Quantum Max Cut on a graph with 9 vertices and 15 edges

On 9 qubits, hᵢⱼ = (1 − SWAPᵢⱼ)/2 projects on a singlet. Bound the top eigenvalue λ of Σ hᵢⱼ over the 15 edges 1–2, 1–3, 2–3, 2–6, 2–7, 3–4, 3–8, 4–5, 4–6, 4–8, 5–6, 6–7, 7–8, 7–9, 8–9.

Bounds are rounded outwards (lower ones down, upper ones up). Percentages come from the printed bounds, and the share of λ that the matching achieves is rounded down.

Any state's score bounds λ from below. A maximum cut, {1,3,5,6,8,9} | {2,4,7}, misses 1–3, 2–7, 3–8, 5–6, 8–9, and scores 10/2 as a product state. Singlets on the matching 2–6, 3–8, 4–5, 7–9 leave 1/4 on the other edges, and score 4 + 11/4 = 6.75.

From above, a star of d edges has Σh ≤ (d+1)/2, so the positive parts of 2⟨h⟩ − 1 form a fractional matching. Its dual, yᵢ + yⱼ ≥ 1 with y = 1/2 on every vertex, gives λ ≤ (15 + 4.5)/2 = 9.75.

Squares of Hermitian operators are nonnegative, and expand by h² = h and {hᵢⱼ, hᵢₖ} = (hᵢⱼ + hᵢₖ − hⱼₖ)/2. Images are under the 12 symmetries generated by (2 3)(4 6)(7 8), (2 3)(4 7)(5 9)(6 8) and (1 5)(2 4)(3 6)(7 8).
  (3 − 2(h₁₂ + h₁₃ + h₂₃))² = 9 − 6(h₁₂ + h₁₃ + h₂₃), weight 1, 3 images
  (3 − 2(h₂₆ + h₂₇ + h₆₇))² = 9 − 6(h₂₆ + h₂₇ + h₆₇), weight 1, 2 images
The weighted sum is ≥ 0, with constant 3×9 + 2×9 = 45. Each coefficient of −h should reach 6:
  1–2, 1–3, 4–5, 5–6, 7–9, 8–9: 6
  2–3, 4–6, 7–8: 6
  2–6, 2–7, 3–4, 3–8, 4–8, 6–7: 6
So λ ≤ 45/6 = 7.5.

Diagonalization certifies 7.31671 ≤ λ ≤ 7.31672. Measured from the lower end, the stars are 33% off and these squares 2.5%. At level k of a hierarchy, a semidefinite program finds the best sum of squares of degree-k polynomials in Paulis or swaps:
  Pauli level 1 (6 moments): λ ≤ 9.3751, 28% off
  swap level 1 (48 moments): λ ≤ 7.5001, 2.5% off
  Pauli level 2 (48 moments, 0.1 s): λ ≤ 7.4528, 1.9% off
  swap level 1 plus products of two edges (141 moments, 0.2 s): λ ≤ 7.31672, <0.001% off

Uncertified ⟨h⟩ at swap level 1 (in brackets, the top eigenstate), for one edge of each symmetry class: 0.58 (0.57) on 1–2, 0.35 (0.33) on 2–3, 0.50 (0.48) on 2–6. The relaxation puts 12.075 on the 36 pairs within {1…9}, where a total spin ≥ 1/2 allows (9 − 1)(9 + 3)/8 = 12. That constraint alone gains almost nothing.

Total spin 9/2 scores 0. For each lower total spin S, the top eigenvalue, and its bound from swap level 1 with ⟨hS²⟩ = S(S+1)⟨h⟩ imposed:
  S = 7/2, irrep [8,1], dimension 9 − 1 = 8: 3; bound 3.121
  S = 5/2, irrep [7,2], dimension 36 − 9 = 27: x/2 ≈ 5.366, where x² − 18x + 78 = 0; bound 5.568
  S = 3/2, irrep [6,3], dimension 84 − 36 = 48: 6.867; bound 7.114
  S = 1/2, irrep [5,4], dimension 126 − 84 = 42: x/2 ≈ 7.317, where x³ − 33x² + 352x − 1218 = 0; bound 7.501
Only S = 1/2 has a bound reaching λ.

By the printed squares alone, the matching achieves 6.75/7.5 ≥ 90.0% of λ.